Cutting planes from counting electrons and coupling spins: 5 electrons in 5 orbitals of the radical cation of molecular silicon dioxide with its Si–O3 bond stretched to 2.35 Å

O₂Si⁺, the radical cation of molecular silicon dioxide (SMILES O=[Si]=O, with its heavy atoms numbered from the left), with its Si–O3 bond stretched from 1.51 to 2.35 Å. It lies along z. Bond lengths in Å: O1–Si 1.51. We keep 5 electrons in 5 atom-centred combinations of ROHF/6-31G* orbitals of the doublet, and freeze the other 24. They are 1 = sp(Si→O3), 2 = p(O3→Si), 3 = px(O1), 4 = px(Si), 5 = py(O3).

H = Σ h_pq E_pq + ½ Σ (pq|rs)(E_pq E_rs − δ_qr E_ps), where E_pq = a_p†a_q + b_p†b_q, and a and b annihilate up and down electrons. Our bounds are for this finite model, defined by these rounded integrals, with h_pq = h_qp, (pq|rs) = (qp|rs) = (rs|pq) and all others zero. All energies are in millihartree.
h11 = −1990, h22 = −2273, h33 = −1953, h44 = −1630, h55 = −2188, h12 = −103, h34 = −91
(11|11) = 483, (11|22) = 304, (11|33) = 258, (11|44) = 372, (11|55) = 279, (22|22) = 776, (22|33) = 169, (22|44) = 222, (22|55) = 722, (33|33) = 788, (33|44) = 295, (33|55) = 139, (44|44) = 388, (44|55) = 208, (55|55) = 840
(12|12) = 9, (13|13) = 3, (14|14) = 59, (15|15) = 2, (23|23) = 2, (24|24) = 1, (25|25) = 42, (34|34) = 7
(11|12) = 22, (11|34) = −7, (22|12) = −7, (22|34) = −8, (33|12) = −19, (33|34) = −7, (44|12) = 6, (44|34) = 6, (55|12) = −11, (55|34) = −7
(13|14) = −8, (13|23) = −2, (14|23) = 1, (15|25) = −1

How far can a lower bound on the energy E of the lowest doublet be raised by linear inequalities that can be derived by hand, with no new matrix conditions? The variational 2-RDM (two-electron reduced density matrix) lower bound, or bootstrap, is a semidefinite program. Its unknowns are the one- and two-body moments (expectation values), and it minimizes ⟨H⟩ under conditions that the true state meets. The moments that it finds, the minimizer, need not be those of any state. They can be taken real, and averaged over spin rotations and the changes of orbitals' signs that leave H unchanged. For an open shell, averaging over rotations makes the program smaller but the bound weaker. We start with the sum rules ⟨N⟩ = 5, ⟨E_pq N⟩ = 5⟨E_pq⟩ and ⟨S²⟩ = ¾, and with ⟨O†O⟩ ≥ 0 for every O that removes two electrons (the P condition), adds two (Q) or moves one (G). At each step we try several further conditions, and keep the cheapest that gains at least half as much as the best.

For orbital 1, say, n1 = E11, q1 = n1 − 1, S1 is its spin, and s1 projects on single occupation. A configuration lists the number of electrons in each orbital. The upper bound comes from a trial state, here the lowest doublet eigenvector, at −7457.530. Its main configurations, with their weights rounded down, are 11201 43.6%, 11111 32.3%, 20201 8.5%, 02201 5.6%, 20111 4.7%, 02111 3.9%. Numbers are computed in floating point unless they are called proved. Proved bounds are rounded outwards. Unproved energies and gains can be off by 1 in their last digit, as we round them so that they add up. Working uses the printed numbers, an expectation value given without working uses the unrounded moments, and a 0 may be a small number rounded.

Step 1. P, Q and G give −7465.362, which leaves a gap of 7.832. We show a few of the moments, rounded, in units of 10⁻⁴. We mostly pick ones that differ a lot from the trial state's, or that a test below depends on.
moment | meaning | trial state | minimizer
s2 | p(O3→Si) singly occupied | 7681 | 7767
q1q5 | excess electrons in sp(Si→O3) times excess electrons in py(O3) | 0 | 65
S1·S2 | spin correlation of sp(Si→O3) and p(O3→Si) | −5448 | −5722
S2·S5 | spin correlation of p(O3→Si) and py(O3) | 1107 | 1400
S3·S5 | spin correlation of px(O1) and py(O3) | 102 | −28
E41² | a pair from sp(Si→O3) to px(Si) | −101 | −423
E51² | a pair from sp(Si→O3) to py(O3) | 0 | −30
Against the trial state, the minimizer changes the terms of H that move no electrons by −9.53. Among the others, it saves most on moving a pair from sp(Si→O3) to px(Si) (−1.90).

To find the numbered tests, we scan thousands of simple inequalities at the minimizer, and pick a few that it breaks, favouring short ones with a large estimated gain.

(1) Let F be the part of H on sp(Si→O3), p(O3→Si) and py(O3), with the mean field of electrons outside (1 in orbital 3, 1 in orbital 4), which makes h11 = −1391, h22 = −1883.5, h55 = −1841, h12 = −115, h15 = 0 and h25 = 0.
Diagonalizing it for each number of electrons and spin that can occur there, and rounding down to eighths, shows that F is at least: (0, 0) 0, (1, ½) −1909.125, (2, 0) −3160.375, (2, 1) −3132.625, (3, ½) −3953.75, (3, 3/2) −3863.5, (4, 0) −4159, (4, 1) −4231.625, (5, ½) −3975, (6, 0) −3018.
With X = n1 + n2 + n5 − 3 and T = S1 + S2 + S5, it follows that F ≥ L = −3976.625 − 550 X + 234 X² + 30 T². This is a subsystem constraint.
As plain numbers, the minimizer has ⟨F⟩ = −3955.77, ⟨X⟩ = 0.0014, ⟨X²⟩ = 0.0057 and ⟨T²⟩ = 0.7743, so ⟨F − L⟩ = −3955.77 + 3976.625 + 550(0.0014) − 234(0.0057) − 30(0.7743) ≈ −2.94, which is impossible. The trial state gives 1.34. Mixing in 2.94/4.28 ≈ 69% of the trial state would repair it, so alone it can close at most that much of the gap.

(2) W = 5 S1·S2 − 3 S2·S5 vanishes unless p(O3→Si) has an unpaired electron. If only orbital 1 has one too, W ≥ −15/4, and if only 5 has, W ≥ −¾. If both have, W is ½ in the quartet and −4 or 3 in the doublets. So W ≥ −4 s2.
⟨4 s2 + 5 S1·S2 − 3 S2·S5⟩ = 4(7767) + 5(−5722) − 3(1400) = −1742, which is impossible. The trial state gives 160.

(3) An orbital that is empty or doubly occupied acts as a spin ½ (Anderson's pseudospin), which adding a pair flips. W = ¼[(n1 − 1)(n5 − 1) − (E15² + E51²)] is a product of the pseudospins of sp(Si→O3) and py(O3). It is ¼ or −¾ if neither is singly occupied, and otherwise 0. So W ≤ ¼(1 − s5).
⟨¼(1 − s5) − W⟩ = ⟨¼ − ¼ s5 − ¼ q1q5 + ½ E51²⟩ = 2500 − ¼(9960) − ¼(65) + ½(−30) = −21.25, which is impossible. The trial state gives 0.

A condition's cost is its number of Lagrange multipliers: one for an equation or inequality, and r(r + 1)/2 for each spin block with r rows, which makes 1000 for P, Q and G. Its gain is the rise in the bound when we add it and solve again.
condition | cost | gain
(1) alone | 1 | 0.591
(2) alone | 1 | 2.237
(3) alone | 1 | 0.093
(3) for every choice of orbitals | 20 | 0.093
(2) for every choice of orbitals | 60 | 2.921
We keep (2) alone, and the gap falls to 5.595.

Step 2.
moment | meaning | trial state | minimizer
q1 | excess electrons in sp(Si→O3) | 361 | 617
S1·S4 | spin correlation of sp(Si→O3) and px(Si) | 271 | 558
S2·S4 | spin correlation of p(O3→Si) and px(Si) | −285 | −574
S3·S5 | spin correlation of px(O1) and py(O3) | 102 | −160
E41² | a pair from sp(Si→O3) to px(Si) | −101 | −457

(4) X = q1 + q2, the electrons in sp(Si→O3) and p(O3→Si) less 2, takes integer values, so X² ≥ X.
⟨X⟩ = ⟨q1 + q2⟩ = 617 + (−483) = 134
⟨X²⟩ = ⟨2 − s1 − s2 + 2 q1q2⟩ = 20000 − 7626 − 7744 + 2(−2283) = 64
⟨½X(X − 1)⟩ = ½(64) − ½(134) = −35, which is impossible. The trial state gives 8.7. So alone it can close at most 35/43.7 ≈ 80% of the gap.

(5) An odd number of electrons in p(O3→Si), px(O1) and px(Si) leaves a net spin. With Y = q2 − q3 − q4 and T = S2 + S3 + S4, Y + 2Tz is odd, so its square is at least 1, and averaging over rotations gives 3Y² + 4T² ≥ 3.
⟨Y²⟩ = ⟨3 − s2 − s3 − s4 − 2 q2q3 − 2 q2q4 + 2 q3q4⟩ = 30000 − 7744 − 4439 − 4216 − 2(−428) − 2(478) + 2(−5626) = 2249
⟨T²⟩ = ⟨¾ s2 + ¾ s3 + ¾ s4 + 2 S2·S3 + 2 S2·S4 + 2 S3·S4⟩ = ¾(7744) + ¾(4439) + ¾(4216) + 2(397) + 2(−574) + 2(−3173) ≈ 5599
⟨3Y² + 4T² − 3⟩ = 3(2249) + 4(5599) − 30000 = −857, which is impossible. The trial state gives 104.

(6) W = 5 S3·S4 − 3 S1·S4 vanishes unless px(Si) has an unpaired electron. If only orbital 3 has one too, W ≥ −15/4, and if only 1 has, W ≥ −¾. If both have, W is ½ in the quartet and −4 or 3 in the doublets. So W ≥ −4 s4.
⟨4 s4 + 5 S3·S4 − 3 S1·S4⟩ = 4(4216) + 5(−3173) − 3(558) = −675, which is impossible. The trial state gives 390. So alone it can close at most 675/1065 ≈ 63% of the gap.

A triangle inequality says that the probabilities of an occupation pattern on three spin orbitals and of its opposite have a nonnegative sum.
condition | cost | gain
(4) alone | 1 | 0.039
(5) alone | 1 | 0.043
(6) alone | 1 | 0.684
(1) alone | 1 | 0.011
(3) alone | 1 | 0.000
(4), (5) and (6) | 3 | 0.710
(4) for every choice of orbitals | 10 | 0.039
(5) for every choice of orbitals | 30 | 0.045
(6) for every choice of orbitals | 60 | 0.684
all triangle inequalities | 240 | 0.850
The last addition has cut the gain of (1) from 0.591 to 0.011. We keep (6) alone, and the gap falls to 4.911.

Step 3.
moment | meaning | trial state | minimizer
q3q5 | excess electrons in px(O1) times excess electrons in py(O3) | 0 | 28
S2·S5 | spin correlation of p(O3→Si) and py(O3) | 1107 | 1368
S3·S4 | spin correlation of px(O1) and px(Si) | −3046 | −3179
S3·S5 | spin correlation of px(O1) and py(O3) | 102 | −451
E41² | a pair from sp(Si→O3) to px(Si) | −101 | −335

(7) An odd number of electrons in px(O1), px(Si) and py(O3) leaves a net spin. With Y = q3 + q4 + q5 and T = S3 + S4 + S5, Y + 2Tz is odd, so 3Y² + 4T² ≥ 3.
⟨Y²⟩ = ⟨3 − s3 − s4 − s5 + 2 q3q4 + 2 q3q5 + 2 q4q5⟩ = 30000 − 4339 − 4251 − 9993 + 2(−5691) + 2(28) + 2(−40) = 11
⟨T²⟩ = ⟨¾ s3 + ¾ s4 + ¾ s5 + 2 S3·S4 + 2 S3·S5 + 2 S4·S5⟩ = ¾(4339) + ¾(4251) + ¾(9993) + 2(−3179) + 2(−451) + 2(−97) ≈ 6483
⟨3Y² + 4T² − 3⟩ = 3(11) + 4(6483) − 30000 = −4035, which is impossible. The trial state gives 221.

(8) W = ¼[(n3 − 1)(n5 − 1) − (E35² + E53²)] is a product of the pseudospins of px(O1) and py(O3). It is ¼ or −¾ if neither is singly occupied, and otherwise 0. So W ≤ ¼(1 − s5).
⟨¼(1 − s5) − W⟩ = ⟨¼ − ¼ s5 − ¼ q3q5 + ½ E53²⟩ = 2500 − ¼(9993) − ¼(28) + ½(0) = −5.25, which is impossible. The trial state gives 0.

condition | cost | gain
(7) alone | 1 | 0.085
(8) alone | 1 | 0.007
(7) and (8) | 2 | 0.087
(7) for every choice of orbitals | 10 | 0.093
(8) for every choice of orbitals | 20 | 0.014
(5) for every choice of orbitals | 30 | 0.098
all triangle inequalities | 240 | 0.456
We keep all triangle inequalities, and the gap falls to 4.455.

In one more step we solve with 4 conditions, but the one that we would keep narrows the gap by under 1%. We stop without it.

Erdahl's T1 condition is ⟨O†O + OO†⟩ ≥ 0 for any sum O of products of three annihilators. The three-body terms cancel. T2 is like T1, but for products of a creator followed by two annihilators. T2′ extends T2 by letting each of its two squares add its own single annihilators, on any of the same orbitals, to O.
These three additions cost 242, and close 43% of the gap. Leaving out each addition in turn would lose 2.492, 0.290 and 0.456. For comparison, P, Q and G would leave 1.114 with all of T1 at a cost of 875, or 0.134 with all of T2′ at a cost of 10455. On top of all of T2′, our inequalities would add next to nothing.

For the member of the multiplet with Sz = S, which S₊ annihilates, instead of the average over rotations, P, Q and G alone would cost 2795 and leave an energy gap of 3.534.

For the conditions that we kept, the Lagrange multipliers write H as a constant plus terms with nonnegative expectation values (a sum-of-squares certificate, too long to print). Rounding them and the trial state, checking in exact arithmetic and rounding the result outwards proves −7461.986 ≤ E ≤ −7457.529.
Evaluating the certificate in the trial state shows where the remaining gap is, rounded so as to add up: 1.071 in P, 0.450 in Q, 1.863 in G, 0.398 in (2), 0.534 in (6) and 0.139 in all triangle inequalities.